Delsarte–Yudin and Cohn–Woo three-point bounds for 23 particles on the sphere S³ with the Gaussian core exp(−2r²)

N = 23 classical particles lie on the unit sphere in ℝ⁴, and r is the chord between two. The energy E sums exp(−2r²) over all 253 pairs, and E₀ is its minimum.

Bounds are rounded outwards (lower ones down, upper ones up). The percentages that pairs and triples leave or close come from the printed bounds, and shares of the slack are rounded so that they add up.

With t = x·y = 1 − r²/2, a pair has f(t) = exp(4t − 4). The zonal polynomials of S³ are P₁ = t, P₂ = (4t² − 1)/3, P₃ = 2t³ − t, P₄ = (16t⁴ − 12t² + 1)/5, P₅ = (16t⁵ − 16t³ + 3t)/3, P₆ = (64t⁶ − 80t⁴ + 24t² − 1)/7, … By the addition theorem, each structure factor S_k = 1 + (2/23) Σ_pairs P_k(t) is a sum of squares. For h = Σ c_k P_k,
E = 264.5 c₀ − 11.5 h(1) + Σ_pairs (f − h) + 11.5 Σ_(k≥1) c_k S_k,
so E₀ ≥ 264.5 c₀ − 11.5 h(1) if h ≤ f and c₁, c₂, … ≥ 0.

Where should h touch f? The uniform moments are ⟨t^j⟩ = 0, 1/4, 0, 1/8, 0, 5/64, … If S₁ to S_m vanished, a particle's 22 partners would have Σ t^j = 23⟨t^j⟩ − 1 = −1, 19/4, −1, 15/8, −1, 51/64, … up to j = m. Rule m, the Gauss or Radau quadrature for these sums, puts w partners at each root t of a polynomial. As f's derivatives are nonnegative, its Hermite interpolant there is an h ≤ f. Each has c_k ≥ 0, and proves E₀ ≥ 11.5 Σ w f. The last column is the rule's own 1 + Σ w P_(m+1)(t), which no real configuration can make negative. All entries are calculated from the unrounded t and w.
m | polynomial | t (w) | f(t) | lower bound | S_(m+1)
1 | 22t + 1 | −1/22 (22) | 0.01527 | 3.86 | −6.3
2 | (t + 1)(28t − 5) | −1 (4.18), 5/28 (17.82) | 0.0003355, 0.03741 | 7.68 | −6.2
3 | 24t² + 4t − 5 | −0.547 (10.1), 0.381 (11.9) | 0.002051, 0.08396 | 11.72 | −2.3
4 | (t + 1)(30t² − 2t − 5) | −1 (1.28), −0.376 (10.87), 0.443 (9.86) | 0.0003355, 0.004066, 0.1077 | 12.723 | −1.0
5 | 18t³ + 12t² − 5t − 2 | −0.840 (2.8), −0.287 (10.01), 0.461 (9.18) | 0.0006365, 0.005804, 0.1156 | 12.894 | 2.6
At m = 6, the rule has a root outside (−1, 1). Rule 5 has S₇ = 3.4, S₈ = −0.98, S₉ = 0, S₁₀ = 1.5, S₁₁ = 0.90. Imposing S_k ≥ 0 up to k = 20 gives 12.910.

For an explicit h of degree 5, round the nodes to −0.8, −0.8, −0.3, −0.3, 0.5, 0.5 (doubled where h is tangent). Calculated unrounded and shown to 5 decimals, f's divided differences are
order 0: 0.00075, 0.00075, 0.00552, 0.00552, 0.13534, 0.13534
order 1: 0.00299, 0.00954, 0.02207, 0.16227, 0.54134
order 2: 0.01311, 0.02505, 0.17526, 0.47383
order 3: 0.02389, 0.11554, 0.37322
order 4: 0.0705, 0.19821
order 5: 0.09824
h = 0.00075 + 0.00299(t + 0.8) + 0.01311(t + 0.8)² + 0.02389(t + 0.8)²(t + 0.3) + 0.0705(t + 0.8)²(t + 0.3)² + 0.09824(t + 0.8)²(t + 0.3)²(t − 0.5)
= 0.01734 + 0.06766t + 0.14651t² + 0.23696t³ + 0.23751t⁴ + 0.09824t⁵
= 0.08366 + 0.21684 P₁ + 0.24348 P₂ + 0.1676 P₃ + 0.07422 P₄ + 0.01842 P₅.
Here f − h = (t + 0.8)²(t + 0.3)²(t − 0.5)² f⁽⁶⁾(ξ)/720 ≥ 0, h(1) = 0.80422 and E₀ ≥ 12.87.

Could real particles follow rule 5? Call its shells A, B, C. The polynomials ℓ_a = Σ ℓ_ak P_k that are 1 on shell a and 0 on the others are 0.1638 − 0.2411 P₁ + 1.0437 P₂, 0.331 − 0.9181 P₁ − 1.815 P₂, 0.5052 + 1.1592 P₁ + 0.7713 P₂. Sums of their products would be uniform averages, so a pair in shell c, at t, would carry 23 Σ ℓ_ak ℓ_bk P_k(t)/n_k − ℓ_a(1)δ_bc − ℓ_b(1)δ_ac triangles with the other sides a and b, where n_k = 1, 4, 9 counts harmonics. The table uses the unrounded t and ℓ, and takes each triangle on one of its sides.
ab on c | Gram determinant | count
AA on A | −2.301 | 0.094
AB on A | −0.899 | −0.359
AC on A | 0.027 | 2.066
BB on A | −0.009 | 3.561
BC on A | 0.222 | 6.813
CC on A | −0.486 | 0.305
BB on B | 0.705 | 4.052
BC on B | 0.699 | 3.967
CC on B | 0.372 | 3.312
CC on C | 0.559 | 4.48
The count is negative for AB on A. The count is positive, although a negative determinant forbids the triangle, for AA on A, BB on A and CC on A.

For three distinct particles x, y, z let u = x·y, v = x·z, p = y·z − uv and q = (1 − u²)(1 − v²). The zonal polynomials of the azimuths about x become Q₀ = 1, Q₁ = p, Q₂ = (3p² − q)/2, Q₃ = (5p³ − 3pq)/2, Q₄ = (35p⁴ − 30p²q + 3q²)/8, Q₅ = (63p⁵ − 70p³q + 15pq²)/8, … Averaged over triples, M_k[i, j] = 21⟨u^i v^j Q_k⟩ + ⟨u^(i+j) (1 − u²)^k⟩ is positive semidefinite, by the same addition theorem, and the Gram determinant requires q ≥ p². A semidefinite program adds this up to total degree D, and interval arithmetic verifies its bound.
D | moments | nearest shells t (w) with w > 0.06, uncertified | lower bound | seconds
10 | 66 | −1 (0.2), −0.9 (1.4), −0.5 (5.2), −0.17 (6.3), 0.47 (8.9) | 12.926 | 0.4
12 | 101 | …, −0.52 (4.7), −0.22 (6.2), 0.08 (0.6), 0.43 (6.1), 0.53 (2.9) | 12.9498 | 1.4
14 | 146 | …, −0.89 (1), −0.58 (2.1), −0.4 (5), −0.14 (4.4), 0.46 (9.1) | 12.9590 | 3.7
16 | 203 | −0.97 (0.8), −0.53 (6.1), −0.18 (6.3), 0.46 (8.9) | 12.9697 | 11
At D = 14 and 16 the partners aren't all resolved into sharp shells. Each t is a group's mean, and the rms spread about the means is 0.04 and 0.10.

The best of 1000 numerical descents has, numerically, 16 kinds of site, with t from −1 to 0.588. Its verified energy gives 12.9697 ≤ E₀ ≤ 13.0405. Random positions average 22.612, so the correlation energy (the amount that the upper bound saves) is 9.572. Pairs alone leave 1.4% of the correlation energy. Triples close 12.3% of that at D = 10, 30.5% at D = 12, 37.5% at D = 14 and 45.7% at D = 16, leaving 0.74%.

At D = 12 the gain over pairs (uncertified) falls to 4% without M₁, 34% without M₂ and 63% without M₃. It stays above 95% without any one of q ≥ p², M₀, M₄ and M₅. These tests don't cover the other constraints. At D = 16, S₁ to S₉ are 0, 0.00091, 0, 0.0018, 0.058, 3.2, 1.5, 0.61, 0.14 in the relaxed optimum (where 0 means under 10⁻⁴) and 2.4×10⁻⁶, 0.00079, 0.012, 0.011, 0.15, 3.2, 1.2, 0.82, 0.26 in the trial. On the trial, the certificate's slack comes from penalized triangles (28%), M₄ (17%), M₂ (15%), M₀ (15%), M₃ (14%), M₁ (9%) and smaller terms (2%).